A one-dimensional cluster A₂B₂C with contact forces

The real line holds two bosons A of mass 5, two bosons B of mass 3 and one particle C of mass 1. H = Σpᵢ²/2mᵢ + Σgᵢⱼδ(xᵢ − xⱼ) over ten pairs (ħ = 1), where g(AA) = −1, g(AB) = 0, g(AC) = −4, g(BB) = 0 and g(BC) = −2. Is A₂B₂C stable, and where is the bottom E of its spectrum?

Decimal bounds, including those on the margin of stability, are rounded outwards (lower ones down, upper ones up). Percentages come from the printed bounds.

A pair of reduced mass μ has the cusp exp(−κ|x|), with κ = −μg: κ(AA) = 1 × 5/2 = 5/2, κ(AB) = 0 × 15/8 = 0, κ(AC) = 4 × 5/6 = 10/3, κ(BB) = 0 × 3/2 = 0 and κ(BC) = 2 × 3/4 = 3/2. So A₂ is bound at −½ × 5/2 × 1 = −5/4, AC is bound at −½ × 10/3 × 4 = −20/3 and BC is bound at −½ × 3/2 × 2 = −3/2.

Hall–Post: the internal kinetic energy is the sum of the pairs' relative ones with weights (mᵢ + mⱼ)/17, and each weight divides that pair's energy. That gives E ≥ −(5/4)/(10/17) − 2 × (20/3)/(6/17) − 2 × (3/2)/(4/17) = −3791/72 ≥ −52.6528.

Barta: E is at least the least Hψ/ψ of any positive ψ. The product ψ of the ten cusps cancels every δ, and decays in each gap at the rate a = Σκ of the pairs spanning it. With vᵢ = −∂ᵢ ln ψ/mᵢ, the 16 orderings up to reflection have
ordering | a | v | Hψ/ψ = −Σ½mv² | probability, rounded to sum to 1
AABBC | 35/6, 20/3, 49/6, 29/3 | −7/6, −1/6, −1/2, −1/2, 29/3 | −917/18 | 0.0091
AABCB | 35/6, 20/3, 49/6, 3/2 | −7/6, −1/6, −1/2, 20/3, 1/2 | −238/9 | 0.0584
AACBB | 35/6, 20/3, 3, 3/2 | −7/6, −1/6, 11/3, 1/2, 1/2 | −197/18 | 0.1591
ABABC | 35/6, 22/3, 49/6, 29/3 | −7/6, −1/2, −1/6, −1/2, 29/3 | −917/18 | 0.0082
ABACB | 35/6, 22/3, 49/6, 3/2 | −7/6, −1/2, −1/6, 20/3, 1/2 | −238/9 | 0.0531
ABBAC | 35/6, 22/3, 53/6, 29/3 | −7/6, −1/2, −1/2, −1/6, 29/3 | −917/18 | 0.0076
ABBCA | 35/6, 22/3, 53/6, 35/6 | −7/6, −1/2, −1/2, 3, 7/6 | −217/18 | 0.0126
ABCAB | 35/6, 22/3, 22/3, 3/2 | −7/6, −1/2, 0, 7/6, 1/2 | −68/9 | 0.0592
ABCBA | 35/6, 22/3, 22/3, 35/6 | −7/6, −1/2, 0, 1/2, 7/6 | −68/9 | 0.0076
ACABB | 35/6, 53/6, 3, 3/2 | −7/6, −3, 7/6, 1/2, 1/2 | −217/18 | 0.1201
ACBAB | 35/6, 53/6, 22/3, 3/2 | −7/6, −3, 1/2, 7/6, 1/2 | −217/18 | 0.0491
BAABC | 3/2, 22/3, 49/6, 29/3 | −1/2, −7/6, −1/6, −1/2, 29/3 | −917/18 | 0.0321
BAACB | 3/2, 22/3, 49/6, 3/2 | −1/2, −7/6, −1/6, 20/3, 1/2 | −238/9 | 0.2066
BABAC | 3/2, 22/3, 53/6, 29/3 | −1/2, −7/6, −1/2, −1/6, 29/3 | −917/18 | 0.0296
BACAB | 3/2, 22/3, 22/3, 3/2 | −1/2, −7/6, 0, 7/6, 1/2 | −68/9 | 0.1151
BBAAC | 3/2, 3, 53/6, 29/3 | −1/2, −1/2, −7/6, −1/6, 29/3 | −917/18 | 0.0725
The least value, in AABBC, ABABC, ABBAC, BAABC, BABAC and BBAAC, proves E ≥ −917/18 ≥ −50.9445. The probabilities go as 1/Πa, halved for ABCBA and BACAB with no separate mirror image, and averaging with their unrounded values gives E ≤ −2881/132 ≤ −21.8257.

The v need not be a gradient. Squaring ∂ᵢ + mᵢvᵢ proves E ≥ −max Σ½mv² whenever the separation speeds of two neighbours, before and after their exchange, add up to at least −2g: 2 for AA, 0 for AB, 8 for AC, 0 for BB and 4 for BC. The optimum rounds to this, with v reversed and negated in mirror images.
ordering | v | Σ½mv²
AABBC | −0.95, 0.05, −0.43, −0.43, 7.03 | 27.52765
AABCB | −1.35, −0.35, −0.99, 5.48, 2.02 | 27.46845
AACBB | −1.89, −0.89, 4.11, 1.64, 1.64 | 27.42535
ABABC | −0.8, −0.45, 0.03, −0.6, 7.07 | 27.43845
ABACB | −1.38, −0.95, −0.31, 5.59, 1.92 | 27.50865
ABBAC | −0.84, −0.55, −0.55, 0.08, 7.04 | 27.4683
ABBCA | −1.59, −1.08, −1.08, 1.53, 2.57 | 27.50215
ABCAB | −2.08, −1.39, −0.02, 2.08, 1.38 | 27.38695
ABCBA | −2.09, −1.39, 0, 1.39, 2.09 | 27.6368
ACABB | −2.59, −1.45, 1.55, 1.11, 1.11 | 27.52405
ACBAB | −2.59, −1.5, 1.13, 1.57, 1.06 | 27.65825
BAABC | −0.52, −0.87, 0.13, −0.57, 7.02 | 27.46765
BAACB | −0.93, −1.36, −0.36, 5.56, 1.97 | 27.5235
BABAC | −0.55, −0.84, −0.58, 0.12, 7.03 | 27.4688
BACAB | −1.39, −2.08, 0, 2.08, 1.39 | 27.4283
BBAAC | −0.59, −0.59, −0.85, 0.15, 7.01 | 27.47685
In BAACB, for instance, BA has −0.43 + 0.43 = 0 with ABACB, AA has 2 × 1 = 2, AC has 5.92 + 2.08 = 8 with BACAB and CB has −3.59 + 7.59 = 4 with BAABC. Hence E ≥ −27.65825.

For an upper bound, let the rate in a gap depend freely on the two groups that it separates: a = 8.6 for A–AB₂C, 3.4 for B–A₂BC, 7.7 for C–A₂B₂, 9.8 for A₂–B₂C, 10 for AB–ABC, 10.5 for AC–AB₂, 5.8 for B₂–A₂C and 9.2 for BC–A₂B.
ordering | probability | v | Σ½mv² | contacts Σga
AABBC | 0.0278 | −1.72, −0.24, 0.2, 0.5, 7.7 | 37.62 | −8.6 − 15.4 = −24
AABCB | 0.0629 | −1.72, −0.24, 0.2, 5.8, 17/15 | 26.35 | −8.6 − 18.4 − 6.8 = −33.8
AACBB | 0.0997 | −1.72, −0.24, 4, 0.8, 17/15 | 18.43 | −8.6 − 39.2 − 11.6 = −59.4
ABABC | 0.0272 | −1.72, −7/15, 0.16, 0.5, 7.7 | 37.81 | −15.4
ABACB | 0.0616 | −1.72, −7/15, 0.16, 5.8, 17/15 | 26.53 | −36.8 − 6.8 = −43.6
ABBAC | 0.0238 | −1.72, −7/15, −1/6, 0.56, 7.7 | 38.19 | −30.8
ABBCA | 0.0213 | −1.72, −7/15, −1/6, 1.9, 1.72 | 16.97 | −21 − 34.4 = −55.4
ABCAB | 0.0567 | −1.72, −7/15, 0, 1.32, 17/15 | 14.01 | −20 − 40 = −60
ABCBA | 0.0112 | −1.72, −7/15, 0, 7/15, 1.72 | 15.45 | −20 − 20 = −40
ACABB | 0.0931 | −1.72, −1.9, 0.94, 0.8, 17/15 | 14.30 | −34.4 − 42 = −76.4
ACBAB | 0.0540 | −1.72, −1.9, 1/6, 1.32, 17/15 | 15.53 | −34.4 − 21 = −55.4
BAABC | 0.0688 | −17/15, −1.32, 0.16, 0.5, 7.7 | 36.37 | −10 − 15.4 = −25.4
BAACB | 0.1559 | −17/15, −1.32, 0.16, 5.8, 17/15 | 25.09 | −10 − 36.8 − 6.8 = −53.6
BABAC | 0.0603 | −17/15, −1.32, −1/6, 0.56, 7.7 | 36.75 | −30.8
BACAB | 0.0717 | −17/15, −1.32, 0, 1.32, 17/15 | 12.57 | −40 − 40 = −80
BBAAC | 0.1040 | −17/15, −0.8, −0.94, 0.56, 7.7 | 35.52 | −10.5 − 30.8 = −41.3
The unrounded entries give E ≤ −24.8439, and sums of 3, 8 and 24 such functions, with identical particles told apart and then symmetrized, give −25.1029, −25.2904 and −25.4159 (3.4 s).

Against E ≤ −25.4159, relative gaps are 107% for Hall–Post, 100% for Barta and 8.1% for the unrounded v, whose bound is −27.4860 (40 ms). Uncertified, the optimum's multipliers (and the trial state) give probability 0.133 (0.153) to BAACB, 0.129 (0.111) to BBAAC and 0.072 (0.092) to AACBB, the trial state's three likeliest orderings, while ⟨δ⟩ is 4.30 (4.84) for AA, 1.97 (2.30) for AB, 4.82 (4.50) for AC, 1.49 (1.69) for BB and 3.03 (2.47) for BC.

The same bound on the fragments gives thresholds of at least −23.8703 for B + A₂BC, at least −20.3514 for B₂ + A₂C, at least −12.5576 for A + AB₂C, at least −9.5111 for AB + ABC, −20/3 for AC + AB₂, at least −4.8614 for A₂ + B₂C, at least −2.7501 for BC + A₂B and at least −1.2501 for C + A₂B₂. So A₂B₂C is stable, by at least 1.5456, or about 6.1% of |E|.